A semiclassical series with a proved remainder for a deep well on the line

(a) A particle on the line has H = −d²/dx² + V with V = g²F² and F = (cosh²x + 1) tanh x (ħ²/2m = 1). E₀ is its lowest energy. Enclose E₀ for every g > 0.
(b) As in (a), with F = (cosh²x + 2) tanh x.
(c) As in (a), with F = (cosh²x + 4) tanh x.

Bounds are rounded outwards (lower ones down, upper ones up). Percentage gaps come from the rounded numbers as printed.

(a) The ground state has no node, so work among even states. Put y = sech²x ∈ (0, 1], so that y′ = −2y tanh x, tanh²x = 1 − y.

If exp(−∫W) decays, E₀ lies between the extremes of the local energy U = V + W′ − W². With W = gF + W₁, U = g(F′ − 2FW₁) + A, where A = W₁′ − W₁². F grows while the corrections stay bounded, so the decay is assured.

Here F′ = 2/y − 1 + y, which is 2 where F = 0. W₁ = −((y − 2)/(2(1 + y))) tanh x makes the bracket equal to that everywhere, and A = −(4 − 24y + 15y² + y³)/(4(1 + y)²). Now
  (1 + y)²(A + 1) = 8y − 11y²/4 − y³/4 = y(1 − y)(3 + y/4) + 5y ≥ 0
  (1 + y)²(1/2 − A) = 3/2 − 5y + 17y²/4 + y³/4 = (25/6)(y − 3/5)² + y²/12 + y³/4 ≥ 0
so 2g − 1 ≤ E₀ ≤ 2g + 1/2.

Next add W₂/g, with W₂ = (A − 1/4)/(2F) = (y(−5 + 17y + y²)/(8(1 + y)³)) tanh x. Then U = 2g + 1/4 + B/g − W₂²/g², where B = W₂′ − 2W₁W₂ = −y(−10 + 76y − 91y² + 12y³)/(4(1 + y)⁴). Now
  (1 + y)⁴(4B + 3/4) = 3/4 + 13y − 143y²/2 + 94y³ − 45y⁴/4 = y(y − 9/20)²(671/8 − 45y/4) + (401/64)(y − 1/3)² + 31/576 + 1847y/9600 ≥ 0
  (1 + y)⁴(5/6 − 4B) = 5/6 − 20y/3 + 81y² − 263y³/3 + 77y⁴/6 = (1 − y)[(1369/72)(y − 6/37)² + y²(4019/72 − 77y/6)] + 1/3 ≥ 0
  (1 + y)⁶(1/100 − W₂²) = 1/100 + 3y/50 − 77y²/320 + 1039y³/320 − 2197y⁴/320 + 6221y⁵/1600 + 841y⁶/1600 + y⁷/64 = (5929/24576)y(y − 192/385)² + y³(y − 3/4)²(24079/5120 + 1757y/3200 + y²/64) + y³(88529/245760 − 1537y/12800) + 1/100 ≥ 0
so 2g + 1/4 − 3/(16g) − 1/(100g²) ≤ E₀ ≤ 2g + 1/4 + 5/(24g).

At three couplings, the last bounds on E₀ and their gap as a share of the energy itself are
g | lower | upper | numerical (uncertified) | gap
2 | 4.153 | 4.355 | 4.312 | 4.7%
8 | 16.226 | 16.277 | 16.272 | 0.31%
32 | 64.2441 | 64.2566 | 64.2561 | 0.019%

(b) Here F′ = 2/y − 1 + 2y, which is 3 where F = 0. W₁ = −((y − 1)/(1 + 2y)) tanh x makes the bracket equal to that everywhere, and A = −(y − 1)(−1 + 9y + y²)/(1 + 2y)². Now
  (1 + 2y)²(A + 1) = 14y − 4y² − y³ = y(1 − y)(5 + y) + 9y ≥ 0
  (1 + 2y)²(3/5 − A) = 8/5 − 38y/5 + 52y²/5 + y³ = (361/40)(y − 8/19)² + 11y²/8 + y³ ≥ 0
so 3g − 1 ≤ E₀ ≤ 3g + 3/5.

Next add W₂/g, with W₂ = A/(2F) = (y(−1 + 9y + y²)/(2(1 + 2y)³)) tanh x. Then U = 3g + B/g − W₂²/g², where B = W₂′ − 2W₁W₂ = −y(y − 4)(1 − 17y + 25y²)/(2(1 + 2y)⁴). Now
  (1 + 2y)⁴(2B + 3/8) = 3/8 + 7y − 60y² + 129y³ − 19y⁴ = (y − 1/4)²[y(239/2 − 19y) + 15/16] + 81/256 ≥ 0
  (1 + 2y)⁴(1/3 − 2B) = 1/3 − 4y/3 + 77y² − 319y³/3 + 91y⁴/3 = (1 − y)[(3/4)(y − 2/3)² + y²(301/4 − 91y/3)] ≥ 0
  (1 + 2y)⁶(1/100 − W₂²) = 1/100 + 3y/25 + 7y²/20 + 127y³/20 − 437y⁴/20 + 1717y⁵/100 + 489y⁶/100 + y⁷/4 = y³(y − 1/2)²(8499/400 + 257y/50 + y²/4) + y³(y − 151/160)² + 151y³/1024 + 7y²/20 + 3y/25 + 1/100 ≥ 0
so 3g − 3/(16g) − 1/(100g²) ≤ E₀ ≤ 3g + 1/(6g).

At three couplings, the last bounds on E₀ and their gap as a share of the energy itself are
g | lower | upper | numerical (uncertified) | gap
1 | 2.80 | 3.17 | 3.12 | 12%
4 | 11.952 | 12.042 | 12.039 | 0.75%
16 | 47.9882 | 48.0105 | 48.0102 | 0.046%

(c) Here F′ = 2/y − 1 + 4y, which is 5 where F = 0. W₁ = −((2y − 1)/(1 + 4y)) tanh x makes the bracket equal to that everywhere, and A = −(1 − 18y + 18y² + 4y³)/(1 + 4y)². Now
  (1 + 4y)²(A + 1) = 26y − 2y² − 4y³ = y(1 − y)(6 + 4y) + 20y ≥ 0
  (1 + 4y)²(5/8 − A) = 13/8 − 13y + 28y² + 4y³ = 26(y − 1/4)² + 2y² + 4y³ ≥ 0
so 5g − 1 ≤ E₀ ≤ 5g + 5/8.

Next add W₂/g, with W₂ = (A + 1/5)/(2F) = (y(−2 + 47y + 10y²)/(5(1 + 4y)³)) tanh x. Then U = 5g − 1/5 + B/g − W₂²/g², where B = W₂′ − 2W₁W₂ = −y(−8 + 332y − 845y² + 246y³)/(5(1 + 4y)⁴). Now
  (1 + 4y)⁴(5B + 9/16) = 9/16 + 17y − 278y² + 989y³ − 102y⁴ = (y − 1/6)²[y(955 − 102y) + 329/36] + (1225/36)(y − 2/21)² ≥ 0
  (1 + 4y)⁴(1/2 − 5B) = 1/2 + 380y² − 717y³ + 374y⁴ = 374y²(y − 717/748)² + 1/2 + 54391y²/1496 ≥ 0
  (1 + 4y)⁶(3/500 − W₂²) = 3/500 + 18y/125 + 32y²/25 + 384y³/25 − 1781y⁴/25 + 10753y⁵/125 + 7272y⁶/125 + 4y⁷ = y³(y − 1/3)²(47303/375 + 22816y/375 + 4y²) + 4537y³/3375 + 20567y⁴/3375 + 32y²/25 + 18y/125 + 3/500 ≥ 0
so 5g − 1/5 − 9/(80g) − 3/(500g²) ≤ E₀ ≤ 5g − 1/5 + 1/(10g).

At three couplings, the last bounds on E₀ and their gap as a share of the energy itself are
g | lower | upper | numerical (uncertified) | gap
1/2 | 2.05 | 2.50 | 2.45 | 18%
2 | 9.742 | 9.850 | 9.843 | 1.1%
8 | 39.7858 | 39.8125 | 39.8110 | 0.067%